Young-diagram inequalities for the SU(4) double sawtooth chain

For each n ∈ ℤ, the sites aₙ, bₙ and cₙ have four states (colours), P swaps two sites, and

H = Σₙ [P(aₙ, bₙ) + P(aₙ, cₙ) + P(bₙ, aₙ₊₁) + P(cₙ, aₙ₊₁) + P(aₙ, aₙ₊₁)].

Bound the ground-state energy per cell, e, in exact rationals.

Bounds and percentage ranges are rounded outwards (lower ends down, upper ends up). The gap and percentages come from the printed bounds.

Averaged over n, let x = ⟨P(aₙ, bₙ) + P(aₙ, cₙ) + P(bₙ, aₙ₊₁) + P(cₙ, aₙ₊₁)⟩/4 and y = ⟨P(aₙ, aₙ₊₁)⟩, so that e = 4x + y. A block here is two groups of sites, with one coupling inside each and one between them. The sum P(A) of all swaps in a group equals Σ(column − row) over the boxes of its Young diagram, which has at most four rows and is written by row lengths. The swaps across are P(A; B) = P(A ∪ B) − P(A) − P(B), and α⊗β → γ gives the diagrams of A, B and A ∪ B. A block's lowest level, averaged over its images under the lattice's symmetries, is a linear inequality on the means, and a linear program combines these.

Single bonds give x ≥ −1 and y ≥ −1, so e ≥ −4 − 1 = −5. Such blocks of three or four gain nothing in x and y alone.

Blocks of five sites:
- P(b₁, c₁, b₂, c₂; a₂) is least for [211]⊗[1] → [2111], at −5 + 2 = −3, so x ≥ −3/4 (the last optimum had −1).
- P(a₁, b₁, c₁, a₃; a₂) is least for [211]⊗[1] → [2111], at −5 + 2 = −3, so x + y ≥ −3/2 (was −2).
Then e = 3x + (x + y) ≥ −9/4 − 3/2 = −15/4 = −3.75. An optimal point is x = −3/4, y = −3/4.

Blocks of six sites:
- P(a₁, b₁, c₁, b₂, c₂; a₂) is least for [221]⊗[1] → [2211], at −5 + 2 = −3, tied with [311]⊗[1] → [3111], so 4x + y ≥ −3 (was −15/4).
Then e = (4x + y) ≥ −3. An optimal point is x = −3/5, y = −3/5.

All two-group blocks of up to six among seven consecutive sites (ordered a₁, b₁, c₁, a₂, …), with 9 unknowns, stay at −3.

From above, take products of antisymmetrized blocks. A swap is −1 inside one, and between blocks its mean is the chance of equal colours. Periods of 1, 2, 3 and 4 cells were searched.
- Single sites, repeated every two cells: give colour 1 to a₁, colour 2 to b₁, c₁, b₂, c₂ and colour 3 to a₂. Then x = 0 and y = 0, so e ≤ 0.
- Pairs, repeated every four cells: antisymmetrize a₂b₂ in colours {1, 2}, c₂a₃ in colours {3, 4}, a₄b₄ in colours {2, 4} and c₄a₅ in colours {1, 3}; give colour 1 to b₃, c₃ and colour 4 to b₁, c₁. Then x = (12×0 − 4×1)/16 = −1/4 and y = (2×1/4 + 2×0)/4 = 1/8, so e ≤ −7/8 = −0.875.
- Up to four sites, repeated every four cells: antisymmetrize a₁b₁c₁a₂ in a singlet, b₂c₂a₃b₃ in a singlet and c₃a₄b₄c₄ in a singlet. Then x = (−10×1 + 6×1/4)/16 = −17/32 and y = (−1 + 3×1/4)/4 = −1/16, so e ≤ −35/16 = −2.1875.

Numerically, weighted clusters of 8 sites certify e ≥ −2.732 (13 s for the best cluster tried), and a matrix-product state of bond dimension 32 certifies e ≤ −2.555 (12 s). The gap between the rational bounds −3 and −35/16 is 0.813, about 21% of the best upper bound's depth below the infinite-temperature energy of 1.25. By the numerical bounds, the rational lower bound's own error is 32 to 55% of that gap.

The matrix-product state has x = −0.583 and y = −0.222 (uncertified).

With coupling J on the y bonds, e = 4x + Jy. Other blocks then matter too:
- P(a₁, b₁, c₁, b₂, a₃; a₂) is least for [221]⊗[1] → [2211], at −5 + 2 = −3, tied with [311]⊗[1] → [3111], so 3x + 2y ≥ −3.

J | optimal x, y | e ≥
0 to 1 | −3/4, 0 | −3
1 to 8/3 | −3/5, −3/5 | −12/5 − (3/5)J
8/3 to 4 | −1/3, −1 | −4/3 − J